The transverse-field Ising model on a sawtooth chain of 5 triangles, at Γ = 1.5

With Pauli matrices on 11 sites, H = C − Γ Σ Xᵢ and C = Σ J ZᵢZⱼ over 15 bonds:
J = −1 on 1–2, 1–3, 2–3, 3–4, 3–5, 4–5, 5–6, 5–7, 6–7, 7–8, 7–9, 8–9, 9–10, 9–11, 10–11
Bound the lowest energy E₀.

Bounds are rounded outwards (lower ones down, upper ones up), and the values g(b) are rounded down before they are summed. Errors come from the printed bounds.

C is least, −15, in 2 configurations, such as all up. So −15 − 11×1.5 = −31.5 ≤ E₀ ≤ −16.5, the energy with every X = 1. Give each site half of its bonds' energy, of size at most ½Σ|J|. Xᵢ anticommutes with that, so E₀ ≥ −7×√(1.5² + 1²) − 4×√(1.5² + 2²) ≥ −22.620.

No off-diagonal element is positive, so E₀ ≥ min Hψ/ψ over configurations, for any ψ > 0 (Barta). Take ψ = r^(C/2) with r = 0.713. If flipping site i raises C by 2bᵢ, then Hψ/ψ = Σ g(bᵢ) with g(b) = −b/2 − 1.5×0.713ᵇ, which is at least −2.388 at b = 4, −1.763 at 2, −1.5 at 0, −1.951 at −2, −3.805 at −4. The worst configuration at each value of C:
C | configurations | down spins of the worst | Hψ/ψ
−15 | 2 | {} | 4g(4) + 7g(2) ≥ −21.893
−11 | 30 | {1} | 3g(4) + 6g(2) + g(0) + g(−2) ≥ −21.193
−7 | 180 | {3} | 2g(4) + 5g(2) + 3g(0) + g(−4) ≥ −21.896
−3 | 540 | {1,5} | g(4) + 4g(2) + 4g(0) + g(−2) + g(−4) ≥ −21.196
1 | 810 | {3,7} | 3g(2) + 6g(0) + 2g(−4) ≥ −21.899
5 | 486 | {1,5,9} | 8g(0) + g(−2) + 2g(−4) ≥ −21.561
So Barta's bound is E₀ ≥ −21.899.

The eigenvector certifies −20.24623 ≤ E₀ ≤ −20.24622. It has mean X ≈ 0.67, and weight ≈ 0.23 on the 2 minima of C. Optimized Barta and Rayleigh bounds, with sizes counted after symmetry, and errors from that upper end relative to the 3.74622 that it gains below −16.5:
  log ψ ∝ C (1 parameter): −21.891 (44%) and −19.924 (8.6%)
  a weight per bond (7 parameters): −21.378 (30%) and −19.940 (8.2%)
  + ZᵢZⱼ at distance 2 (13 parameters): −20.883 (17%) and −20.165 (2.2%)
  + all ZᵢZⱼ (21 parameters): −20.742 (13%) and −20.208 (1.0%)
  + any function of each bᵢ (25 parameters): −20.472 (6.0%) and −20.231 (0.41%)
Minimizing ⟨H⟩ subject only to ⟨O†O⟩ ≥ 0 needs no enumeration. It gives −20.714 (12%; 68 moments) with O spanned by 1 and single Paulis, −20.714 (12%; 146 moments) with bond ZZ too and −20.297 (1.4%; 850 moments, 0.4 s) with all bond strings.

The two simple lower bounds at other fields, each retuned:
Γ | anticommutation ≥ | r | Barta ≥ | E₀ ≤
0.25 | −15.28 | 0.43 | −15.36 | −15.14
1 | −18.85 | 0.636 | −18.49 | −17.26
3 | −36.56 | 0.8363 | −35.57 | −34.49
10 | −111.15 | 0.9497 | −110.68 | −110.39